Local energies for the quantum Blume–Capel model on a square

The bonds ⟨ij⟩ are 1–2, 1–4, 2–3, 3–4. For spins 1, H = Σ J SᵢᶻSⱼᶻ + Σ D (Sᵢᶻ)² − Σ h Sᵢˣ. Enclose the lowest eigenvalue E₀ for
  (a) J = −1; D = 2; h = 2
  (b) J = −2; D = 3; h = 4

Bounds are rounded outwards (lower ones down, upper ones up). Percentages come from the rounded numbers as printed.

(a) To avoid roots, write each coefficient as ψ times √2 for every site with Sᶻ = 0. No off-diagonal element is positive, so by Perron–Frobenius some ground state is nonnegative and has every symmetry. Up to the site permutations (1 2 3 4) and (1 3), and flipping all spins, the amplitudes (with their weights) are ψ₁ on ↑↑↑↑ (2), ψ₂ on ↑↑↑0 (16), ψ₃ on ↑↑↑↓ (8), ψ₄ on ↑↑00 (32), ψ₅ on ↑↑0↓ (32), ψ₆ on ↑↑↓↓ (4), ψ₇ on ↑0↑0 (16), ψ₈ on ↑0↑↓ (16), ψ₉ on ↑000 (64), ψ₁₀ on ↑00↓ (32), ψ₁₁ on ↑0↓0 (16), ψ₁₂ on ↑↓↑↓ (2), ψ₁₃ on 0000 (16). The weight w counts the configurations that share an amplitude, times 2 for each site with Sᶻ = 0. H is symmetric for the squared norm Σ wψ², and ⟨H⟩ = Σ wψ(Hψ)/Σ wψ². On the amplitudes, H acts as
  (Hψ)₁ = 4ψ₁ − 8ψ₂
  (Hψ)₂ = −ψ₁ + 4ψ₂ − ψ₃ − 4ψ₄ − 2ψ₇
  (Hψ)₃ = −2ψ₂ + 8ψ₃ − 4ψ₅ − 2ψ₈
  (Hψ)₄ = −2ψ₂ + 3ψ₄ − 2ψ₅ − 4ψ₉
  (Hψ)₅ = −ψ₃ − 2ψ₄ + 6ψ₅ − ψ₆ − 2ψ₁₀ − 2ψ₁₁
  (Hψ)₆ = −8ψ₅ + 8ψ₆
  (Hψ)₇ = −2ψ₂ + 4ψ₇ − 2ψ₈ − 4ψ₉
  (Hψ)₈ = −ψ₃ − 2ψ₇ + 8ψ₈ − 4ψ₁₀ − ψ₁₂
  (Hψ)₉ = −2ψ₄ − ψ₇ + 2ψ₉ − 2ψ₁₀ − ψ₁₁ − 2ψ₁₃
  (Hψ)₁₀ = −2ψ₅ − 2ψ₈ − 4ψ₉ + 5ψ₁₀
  (Hψ)₁₁ = −4ψ₅ − 4ψ₉ + 4ψ₁₁
  (Hψ)₁₂ = −8ψ₈ + 12ψ₁₂
  (Hψ)₁₃ = −8ψ₉
The row sums are −4, −4, 0, −5, −2, 0, −4, 0, −6, −3, −4, 4, −8, so E₀ ≥ −8 (Gershgorin).

For any positive ψ, the lowest level is a weighted average of the entry-by-entry ratios Hψ/ψ, as the overlap of ψ with that nonnegative ground state shows. So the least ratio is a lower bound (Barta), while ⟨H⟩ is an upper bound. ψ = (3, 3, 2, 3, 2, 2, 3, 2, 4, 3, 3, 1, 6) gives Hψ = (−12, −11, −2, −17, −10, 0, −14, −5, −22, −9, −12, −4, −32), with ratios of about −4, −3.67, −1, −5.67, −5, 0, −4.67, −2.5, −5.5, −3, −4, −4, −5.33. The least gives E₀ ≥ −17/3 ≥ −5.6667, and ⟨H⟩ = (−72 − 528 − 32 − 1632 − 640 − 672 − 160 − 5632 − 864 − 576 − 8 − 3072)/(18 + 144 + 32 + 288 + 128 + 16 + 144 + 64 + 1024 + 288 + 144 + 2 + 576) = −3472/717 ≤ −4.8423.

ψ = (6, 6, 3, 7, 4, 3, 6, 3, 9, 5, 6, 2, 14) gives Hψ = (−24, −25, −10, −35, −18, −8, −30, −13, −46, −25, −28, 0, −72), with ratios of about −4, −4.17, −3.33, −5, −4.5, −2.67, −5, −4.33, −5.11, −5, −4.67, 0, −5.14. The least gives E₀ ≥ −36/7 ≥ −5.1429, and ⟨H⟩ = (−288 − 2400 − 240 − 7840 − 2304 − 96 − 2880 − 624 − 26496 − 4000 − 2688 − 16128)/(72 + 576 + 72 + 1568 + 512 + 36 + 576 + 144 + 5184 + 800 + 576 + 8 + 3136) ≤ −4.9761.

Hence −5.1429 ≤ E₀ ≤ −4.9761, a gap of 3.4% of the trial energy's depth below the best unsymmetrized configuration (at 0). Numerically (uncertified) E₀ ≈ −4.9945, so the lower bound has 89% of the slack.

(b) Now
  (Hψ)₁ = 4ψ₁ − 16ψ₂
  (Hψ)₂ = −2ψ₁ + 5ψ₂ − 2ψ₃ − 8ψ₄ − 4ψ₇
  (Hψ)₃ = −4ψ₂ + 12ψ₃ − 8ψ₅ − 4ψ₈
  (Hψ)₄ = −4ψ₂ + 4ψ₄ − 4ψ₅ − 8ψ₉
  (Hψ)₅ = −2ψ₃ − 4ψ₄ + 9ψ₅ − 2ψ₆ − 4ψ₁₀ − 4ψ₁₁
  (Hψ)₆ = −16ψ₅ + 12ψ₆
  (Hψ)₇ = −4ψ₂ + 6ψ₇ − 4ψ₈ − 8ψ₉
  (Hψ)₈ = −2ψ₃ − 4ψ₇ + 13ψ₈ − 8ψ₁₀ − 2ψ₁₂
  (Hψ)₉ = −4ψ₄ − 2ψ₇ + 3ψ₉ − 4ψ₁₀ − 2ψ₁₁ − 4ψ₁₃
  (Hψ)₁₀ = −4ψ₅ − 4ψ₈ − 8ψ₉ + 8ψ₁₀
  (Hψ)₁₁ = −8ψ₅ − 8ψ₉ + 6ψ₁₁
  (Hψ)₁₂ = −16ψ₈ + 20ψ₁₂
  (Hψ)₁₃ = −16ψ₉
The row sums are −12, −11, −4, −12, −7, −4, −10, −3, −13, −8, −10, 4, −16, so E₀ ≥ −16.

ψ = (4, 4, 2, 4, 3, 2, 3, 2, 4, 3, 3, 1, 5) gives Hψ = (−48, −36, −24, −44, −21, −24, −38, −16, −48, −28, −38, −12, −64), with ratios of about −12, −9, −12, −11, −7, −12, −12.67, −8, −12, −9.33, −12.67, −12, −12.8. The least gives E₀ ≥ −64/5 = −12.8, and ⟨H⟩ = (−384 − 2304 − 384 − 5632 − 2016 − 192 − 1824 − 512 − 12288 − 2688 − 1824 − 24 − 5120)/(32 + 256 + 32 + 512 + 288 + 16 + 144 + 64 + 1024 + 288 + 144 + 2 + 400) ≤ −10.9906.

ψ = (11, 10, 5, 11, 7, 5, 10, 5, 13, 8, 10, 3, 18) gives Hψ = (−116, −110, −56, −128, −73, −52, −104, −55, −149, −88, −100, −20, −208), with ratios of about −10.55, −11, −11.2, −11.64, −10.43, −10.4, −10.4, −11, −11.46, −11, −10, −6.67, −11.56. The least gives E₀ ≥ −128/11 ≥ −11.6364, and ⟨H⟩ = (−2552 − 17600 − 2240 − 45056 − 16352 − 1040 − 16640 − 4400 − 123968 − 22528 − 16000 − 120 − 59904)/(242 + 1600 + 200 + 3872 + 1568 + 100 + 1600 + 400 + 10816 + 2048 + 1600 + 18 + 5184) ≤ −11.2281.

Hence −11.6364 ≤ E₀ ≤ −11.2281, a gap of 3.6% of the trial energy's depth below the best unsymmetrized configuration (at 0). Numerically E₀ ≈ −11.2469, so the lower bound has 95% of the slack.